The anatomy of a DQG certificate for cyanogen chloride (ClCN) with C–N at 1.4 Å, (12e, 10o)

The model geometry is linear, with these bond lengths in Å: C–Cl 1.63; C–N 1.16. From there C–N is set to 1.4 Å, the pieces moving rigidly. H is the Coulomb Hamiltonian of 12 electrons in the 10 natural orbitals of a ¹A₁ CASSCF/cc-pVDZ solution, with 9 inner orbitals (7 a₁, 1 b₁, 1 b₂) kept full. This finite model is defined by its integrals in double precision, and its lower bounds say nothing about the continuum.

Orbitals (C2v labels; main atomic weights):
1 (b₁), 2 (b₂): Cl 3pπ
3 (a₁): σ(C–Cl); Cl 3p 55%, C 2s 25%
4 (a₁): σ(C–N); N 2p 54%, C 2s 22%
5 (b₁), 6 (b₂): π(C–N); N 2p 56%, C 2p 42%
7 (b₁), 8 (b₂): π*(C–N); C 2p 51%, N 2p 44%
9 (a₁): σ*(C–Cl, C–N); C 2s 45%, N 2p 31%
10 (a₁): σ*(C–Cl, C–N); C 2p 46%, Cl 3p 25%

The determinant Φ with occupations |2222220000⟩ lies at −551.6712 hartree. E is H's lowest singlet eigenvalue, in millihartree (mEh) from there, and −E will be called the correlation energy. Which spin and symmetry blocks of the D, Q and G conditions carry the lower bound, and which squares hold its slack?

Energy bounds are rounded outwards (lower ones down, upper ones up). The gaps and percentages that follow come from the printed numbers, except the channels' shares in Φ and Ψ, which are rounded to add up to 100%.

⟨H⟩ is linear in the one- and two-electron density matrices (the moments), so its minimum under conditions that every state obeys is a lower bound, here certified in interval arithmetic. The minimizing moments are called the optimum. With annihilators a, occupations n = a†a and their total N, ⟨B†B⟩ ≥ 0 for any linear combination B of monomials aa (D), a†a† (Q) or a†a (G). For aaa (T1) or a†aa (T2), the three-electron terms cancel in ⟨B†B + BB†⟩ ≥ 0. T2′ is ⟨B†B + CC†⟩ ≥ 0, where C is of type a†aa and B adds single annihilators to it. The moments are spin-invariant, and obey the sum rules ⟨X(N − 12)⟩ = ⟨XS_z⟩ = 0 for X = 1 or a†a. So the 12 electrons form 21 singlet and 45 triplet pairs, and the 8 holes 10 and 18. The singlet operators are P(p,q) = (a_p↑a_q↓ + a_q↑a_p↓)/√2, P(p,p) = a_p↑a_p↓ and C(p,q) = (a†_p↑a_q↑ + a†_p↓a_q↓)/√2, and the triplets are represented by R(p,q) = a_p↑a_q↑ and M(p,q) = a†_p↑a_q↓. Each condition thus splits into a singlet and a triplet channel, which are matrices with a row for each operator.

Full CI (3,588 ¹A₁ functions) gives a state Ψ with the leading weights |2222220000⟩ 0.855, |2222022000⟩ 0.028, |2222200200⟩ 0.028, |2222111100⟩ 0.028, |2221121010⟩ 0.011, |2221210110⟩ 0.011 and occupations 1.995, 1.995, 1.973, 1.955, 1.884, 1.884, 0.120, 0.120, 0.053, 0.021. Ψ proves E ≤ −207.24 and is numerically exact, so a lower bound's gap to that is its own slack. DQG gives E ≥ −230.4 in 0.4 s, a gap of 23.16 mEh, or 11% of the correlation energy.

The multipliers found write H − L = Σ w B†B, with L the bound and w ≥ 0 in mEh, up to the sum rules and the spin average. So in Φ the squares add up to −L = 230.4 mEh. These are the largest, with the leading terms of each normalized B (all such details are uncertified).
block | terms of B that annihilate Φ | its other terms | w | ⟨B†B⟩ in Φ | product
G singlet A₁ | 0.48 C(4,9) + 0.36 C(5,7) + 0.36 C(6,8) + … | 0.25 C(3,3) − 0.21 C(4,4) + 0.18 C(7,5) + 0.18 C(8,6) − 0.17 C(5,5) + … | 1554 | 0.077 | 120
G singlet A₁ | 0.53 C(3,10) − 0.43 C(3,9) + 0.32 C(4,10) + … | 0.17 C(4,4) − 0.14 C(1,1) − 0.14 C(2,2) + 0.10 C(7,5) + 0.10 C(8,6) + … | 1098 | 0.044 | 48.3
G triplet A₁ | 0.70 M(4,9) + 0.41 M(4,10) + 0.33 M(5,7) + … | −0.13 M(7,5) − 0.13 M(8,6) − 0.08 M(9,4) − 0.05 M(10,4) + … | 367 | 0.042 | 15.4
Q singlet A₁ | 0.60 P†(3,3) + 0.54 P†(4,4) + 0.33 P†(5,5) + … | 0.12 P†(7,7) + 0.12 P†(8,8) + 0.07 P†(9,9) + 0.07 P†(10,10) + … | 197 | 0.036 | 7.09
That is 83% of the sum.

In Ψ they add up to the gap, and the bound would be exact if every B annihilated Ψ. These are the largest there.
block | terms of B that annihilate Φ | its other terms | w | ⟨B†B⟩ in Ψ | product
G singlet A₁ | 0.48 C(4,9) + 0.36 C(5,7) + 0.36 C(6,8) + … | 0.25 C(3,3) − 0.21 C(4,4) + 0.18 C(7,5) + 0.18 C(8,6) − 0.17 C(5,5) + … | 1554 | 0.0019 | 2.95
G singlet B₁ | 0.46 C(5,9) + 0.43 C(4,7) − 0.40 C(3,7) + … | −0.06 C(7,3) + 0.05 C(9,5) + 0.03 C(7,4) + … | 361 | 0.0042 | 1.52
G singlet B₂ | 0.46 C(6,9) + 0.43 C(4,8) − 0.40 C(3,8) + … | −0.06 C(8,3) + 0.05 C(9,6) + 0.03 C(8,4) + … | 361 | 0.0042 | 1.52
G singlet A₁ | 0.53 C(3,10) − 0.43 C(3,9) + 0.32 C(4,10) + … | 0.17 C(4,4) − 0.14 C(1,1) − 0.14 C(2,2) + 0.10 C(7,5) + 0.10 C(8,6) + … | 1098 | 0.0011 | 1.21
That is 31% of the sum.

Each channel's share of those two sums, over all its squares before rounding, and the bound without it:
channel | rows | in Φ | in Ψ | E ≥ without it | factor on the gap
D singlet | 55 | 4% | 5% | −235.3 | ×1.21
D triplet | 45 | < 1% | 2% | −230.5 | ×1.00
Q singlet | 55 | 6% | 9% | −240.5 | ×1.44
Q triplet | 45 | < 1% | 10% | −235.4 | ×1.22
G singlet | 100 | 79% | 60% | −1314 | ×47.8
G triplet | 100 | 11% | 14% | −241.2 | ×1.47

Without the G singlet, the optimum violates G, for example on orbitals 5, 6 [π(C–N)] and 7, 8 [π*(C–N)]. Take B₁ = a†₇↓a₅↓, B₂ = a†₅↑a₇↑ and B₃ = a†₆↑a₈↑.
rounded mean of | Ψ | optimum
B₁†B₁ = n₅↓(1−n₇↓) = n₅↓ − n₅↓n₇↓ | 0.934 | 0.675
B₂†B₂ = (1−n₅↑)n₇↑ = n₇↑ − n₅↑n₇↑ | 0.052 | 0.173
B₃†B₃ = (1−n₆↑)n₈↑ = n₈↑ − n₆↑n₈↑ | 0.052 | 0.173
B₁†B₂ = a†₅↓a₇↓a†₅↑a₇↑ = a†₅↑a†₅↓a₇↓a₇↑ | −0.173 | −0.357
B₁†B₃ = a†₅↓a₇↓a†₆↑a₈↑ = a†₅↓a†₆↑a₈↑a₇↓ | −0.100 | −0.407
B₂†B₃ = a†₇↑a₅↑a†₆↑a₈↑ = −a†₆↑a†₇↑a₈↑a₅↑ | 0.039 | −0.025
For B = B₁ + B₂ + B₃, the last column gives ⟨B†B⟩ = 0.675 + 0.173 + 0.173 − 2×0.357 − 2×0.407 − 2×0.025 = −0.557, against 0.570 in Ψ.

Without the G triplet, the optimum violates G, for example on orbitals 4 [σ(C–N)] and 5, 6 [π(C–N)]. Take B₁ = a†₅↑a₅↓, B₂ = a†₆↑a₆↓ and B₃ = a†₄↑a₄↓.
rounded mean of | Ψ | optimum
B₁†B₁ = (1−n₅↑)n₅↓ = n₅↓ − n₅↑n₅↓ | 0.023 | 0.015
B₂†B₂ = (1−n₆↑)n₆↓ = n₆↓ − n₆↑n₆↓ | 0.023 | 0.015
B₃†B₃ = (1−n₄↑)n₄↓ = n₄↓ − n₄↑n₄↓ | 0.015 | 0.011
B₁†B₂ = a†₅↓a₅↑a†₆↑a₆↓ = a†₅↓a†₆↑a₆↓a₅↑ | −0.010 | −0.016
B₁†B₃ = a†₅↓a₅↑a†₄↑a₄↓ = a†₄↑a†₅↓a₅↑a₄↓ | −0.005 | −0.008
B₂†B₃ = a†₆↓a₆↑a†₄↑a₄↓ = a†₄↑a†₆↓a₆↑a₄↓ | −0.005 | −0.008
For B = B₁ + B₂ + B₃, the last column gives ⟨B†B⟩ = 0.015 + 0.015 + 0.011 − 2×0.016 − 2×0.008 − 2×0.008 = −0.023, against 0.021 in Ψ.

Without the Q singlet, the optimum violates Q, for example on orbitals 5 [π(C–N)] and 7 [π*(C–N)]. Take B₁ = a†₇↑a†₇↓ and B₂ = a†₅↑a†₅↓.
rounded mean of | Ψ | optimum
B₁†B₁ = (1−n₇↑)(1−n₇↓) = 1 − n₇↑ − n₇↓ + n₇↑n₇↓ | 0.916 | 0.911
B₂†B₂ = (1−n₅↑)(1−n₅↓) = 1 − n₅↑ − n₅↓ + n₅↑n₅↓ | 0.035 | 0.026
B₁†B₂ = a₇↓a₇↑a†₅↑a†₅↓ = a†₅↑a†₅↓a₇↓a₇↑ | −0.173 | −0.197
In the last column the cross term's size exceeds the Cauchy–Schwarz limit √(0.911×0.026) = 0.154. For B = B₁ + 4B₂, ⟨B†B⟩ = 0.911 + 16×0.026 − 8×0.197 = −0.249, against 0.092 in Ψ.

Without the Q triplet, the optimum violates Q, for example on orbitals 1, 2 [Cl 3pπ]. For B = a†₁↑a†₂↑, B†B = (1−n₁↑)(1−n₂↑) = 1 − n₁↑ − n₂↑ + n₁↑n₂↑ has the rounded mean 0.000 in Ψ, but −0.005 in that optimum.

Without the D singlet, the optimum violates D, for example on orbitals 5 [π(C–N)] and 7 [π*(C–N)]. Take B₁ = a₅↓a₅↑ and B₂ = a₇↓a₇↑.
rounded mean of | Ψ | optimum
B₁†B₁ = n₅↑n₅↓ | 0.920 | 0.916
B₂†B₂ = n₇↑n₇↓ | 0.036 | 0.033
B₁†B₂ = a†₅↑a†₅↓a₇↓a₇↑ | −0.173 | −0.192
In the last column the cross term's size exceeds the Cauchy–Schwarz limit √(0.916×0.033) = 0.174. For B = B₁ + 4B₂, ⟨B†B⟩ = 0.916 + 16×0.033 − 8×0.192 = −0.092, against 0.112 in Ψ.

Dropping a single symmetry block of G gives these lower bounds, and factors on the gap.
symmetry | rows | singlet | triplet
A₁ | 34 | −1308 (×47.5) | −240.7 (×1.44)
A₂ | 18 | −235.5 (×1.22) | −230.5 (×1.00)
B₁ | 24 | −241.7 (×1.49) | −230.7 (×1.01)
B₂ | 24 | −241.7 (×1.49) | −230.7 (×1.01)

Adding three-index channels to DQG, one at a time:
added | rows | E ≥ | gap closed | seconds
T1 doublet | 330 | −221.11 | 40% | 0.9
T1 quartet | 120 | −228.4 | 8.6% | 0.5
T2′ doublet | 1010 | −209.83 | 89% | 6.2
T2′ quartet | 450 | −220.71 | 42% | 1.1
all four | 1910 | −209.83 | 89% | 8.7